Cutting a 12-site piece of the triangular lattice into fragments: lower bounds in the extended Hubbard model

The sites, with one orbital each, lie on a triangular grid:

 1   2       3       4
   5   6   7   8   9  10
    11      12

The 17 nearest-neighbour bonds are 1–2, 5–6–7–8–9–10, 1–5, 2–5, 2–6, 3–7, 3–8, 4–9, 4–10, 5–11, 6–11, 7–12 and 8–12. The Hamiltonian is H = −t Σ hᵢⱼ + U Σ nᵢ↑nᵢ↓ + V Σ (nᵢ − 1)(nⱼ − 1), where hᵢⱼ = Σσ (c†ᵢσ cⱼσ + h.c.) hops along a bond. Here t = 1, U = 8 and V = 2 on the bonds, so energies are in units of t.

We bound E₀, the lowest energy of this finite lattice model with 11 electrons, using interacting pieces of at most five sites.

Bounds are rounded outwards (lower ones down, upper ones up, after a tiny safety margin that can shift even round values). Gaps and percentages come from the printed numbers.

From above, the best determinant found gives −6.204 and a Lanczos vector of spin 1/2 over 731,808 determinants gives E₀ ≤ −7.817, with a hopping energy of −11.6. For a lower bound, put xᵢ = nᵢ − 1 and qᵢ = xᵢ²/2. Since Σxᵢ = −1, the on-site terms equal 8Σqᵢ − 4, and any multiple μ(Σxᵢ + 1) can be subtracted. If H is cut into pieces, E₀ is at least the sum of their lowest eigenvalues, each taken over all electron numbers N and spins S (Anderson's bound).

Start with the bonds. Each term is shared equally among those of the 17 pieces that contain it. Here μ = −4.2, which leaves a constant of 0.2. Like pieces share a row.

piece | how many | N, S | energy ≥
−h₁₂ + 4q₁ + (8/3)q₂ + 2.1x₁ + 1.4x₂ + 2x₁x₂ | 3 | 2, 0 | −1.503
−h₁₅ + 4q₁ + 2q₅ + 2.1x₁ + 1.05x₅ + 2x₁x₅ | 7 | 2, 0 | −1.725
−h₂₅ + (8/3)q₂ + 2q₅ + 1.4x₂ + 1.05x₅ + 2x₂x₅ | 3 | 2, 0 | −1.866
−h₄,₁₀ + 4(q₄ + q₁₀) + 2.1(x₄ + x₁₀) + 2x₄x₁₀ | 1 | 2, 0 | −1.237
−h₅₆ + 2(q₅ + q₆) + 1.05(x₅ + x₆) + 2x₅x₆ | 3 | 2, 0 | −2.001

So E₀ ≥ 0.2 − 3×1.503 − 7×1.725 − 3×1.866 − 1.237 − 3×2.001 = −29.222. The pieces' ground states disagree: ⟨q₄⟩ is 0.138 in {4, 10} but 0.187 in {4, 9} (the symmetry-averaged trial state has 0.062). Moving a little of a term to the piece where it contributes the higher energy raises the sum.

The next table tunes the shares, then adds a free-electron piece that spans the whole graph (its minimum is −Σ|one-electron levels|), and then lets overlapping pieces trade terms Sᵢ·Sⱼ, xᵢxⱼ and longer hops that cancel in the sum. Each entry has its own tuned μ. A piece that lies inside a larger one is dropped. A linking piece is a bond that those rings miss, with its neighbours if that makes at most six.

pieces | how many | sites in each | equal | tuned | free piece | trades | gap/hopping energy | seconds
bonds | 17 | 2 | −29.13 | −27.64 | −15.47 | −15.47 | 66% | 1.4
stars (a site and its neighbours) | 5 | 4–5 | −9.52 | −8.57 | −8.57 | −8.49 | 5.8% | 5.6
connected triples | 24 | 3 | −17.17 | −12.36 | −11.90 | −11.60 | 33% | 4.8
triangles with linking pieces | 8 | 2–3 | −14.53 | −14.19 | −12.42 | −12.39 | 39% | 0.8
connected sets of four | 34 | 4 | −16.93 | −9.81 | −9.81 | −9.51 | 15% | 15
fused triangles (joined in pairs where they share a bond) with linking pieces | 6 | 2–4 | −11.96 | −11.30 | −11.01 | −10.89 | 26% | 1.1

For the stars, the three steps remove 56%, 0% and 5% of the equal shares' gap.

Here is a whole certificate on the stars, with the shares from the column “tuned” rounded. Here μ = −1.82, which leaves a constant of −2.18. A piece's slack is its mean in the trial state less its bound.

piece | copies | N, S | energy ≥ | slack
−(h₁₂ + h₁₅) − 0.85h₂₅ − 0.78h₂₆ − 0.58h₅₆ − 0.69h₅,₁₁ − 0.42h₆,₁₁ + 8q₁ + 7.65q₂ + 6.99q₅ + 2.65q₆ + 5.03q₁₁ + 1.82x₁ + 1.78x₂ + 1.71x₅ + 0.5x₆ + 1.27x₁₁ + 2(x₁x₂ + x₁x₅) + 2.15x₂x₅ + 1.24x₂x₆ + 1.52x₅x₆ + 1.92x₅x₁₁ + 1.34x₆x₁₁ | 1 | 4, 0 | −1.760 | 0.060
−0.15h₂₅ − 0.22h₂₆ − 0.42h₅₆ − 0.31h₅,₁₁ − 0.39h₆₇ − 0.58h₆,₁₁ + 0.35q₂ + 1.01q₅ + 3.98q₆ + 0.83q₇ + 2.97q₁₁ + 0.04x₂ + 0.11x₅ + 0.74x₆ + 0.33x₇ + 0.55x₁₁ − 0.15x₂x₅ + 0.76x₂x₆ + 0.48x₅x₆ + 0.08x₅x₁₁ + 0.87x₆x₇ + 0.66x₆x₁₁ | 1 | 4, 1 | −0.866 | 0.150
−0.63(h₃₇ + h₇,₁₂) − 0.3(h₃₈ + h₈,₁₂) − 0.61h₆₇ − 0.49h₇₈ + 3.69(q₃ + q₁₂) + 1.37q₆ + 5.82q₇ + 0.65q₈ + 0.73(x₃ + x₁₂) + 0.58x₆ + 1.19x₇ + 0.04x₈ + 1.44(x₃x₇ + x₇x₁₂) + 0.23(x₃x₈ + x₈x₁₂) + 1.13x₆x₇ + 0.94x₇x₈ | 1 | 5, 3/2 | −1.202 | 0.204
−0.37(h₃₇ + h₇,₁₂) − 0.7(h₃₈ + h₈,₁₂) − 0.51h₇₈ − 0.71h₈₉ + 4.31(q₃ + q₁₂) + 1.35q₇ + 6q₈ + 1.73q₉ + 1.09(x₃ + x₁₂) + 0.3x₇ + 1.21x₈ + 0.62x₉ + 0.56(x₃x₇ + x₇x₁₂) + 1.77(x₃x₈ + x₈x₁₂) + 1.06x₇x₈ + 0.64x₈x₉ | 1 | 4, 1 | −1.371 | 0.180
−(h₄₉ + h₄,₁₀ + h₉,₁₀) − 0.29h₈₉ + 8(q₄ + q₁₀) + 1.35q₈ + 6.27q₉ + 1.82(x₄ + x₁₀) + 0.57x₈ + 1.2x₉ + 2(x₄x₉ + x₄x₁₀ + x₉x₁₀) + 1.36x₈x₉ | 1 | 3, 1/2 | −1.193 | 0.160

So E₀ ≥ −2.18 − 1.760 − 0.866 − 1.202 − 1.371 − 1.193 = −8.572. The slacks add up to 0.754, which is this certificate's gap up to rounding, and 27% of that lies in the piece on {3, 6, 7, 8, 12}. The best entry in the table of all the cuts gives −8.49 ≤ E₀ ≤ −7.817.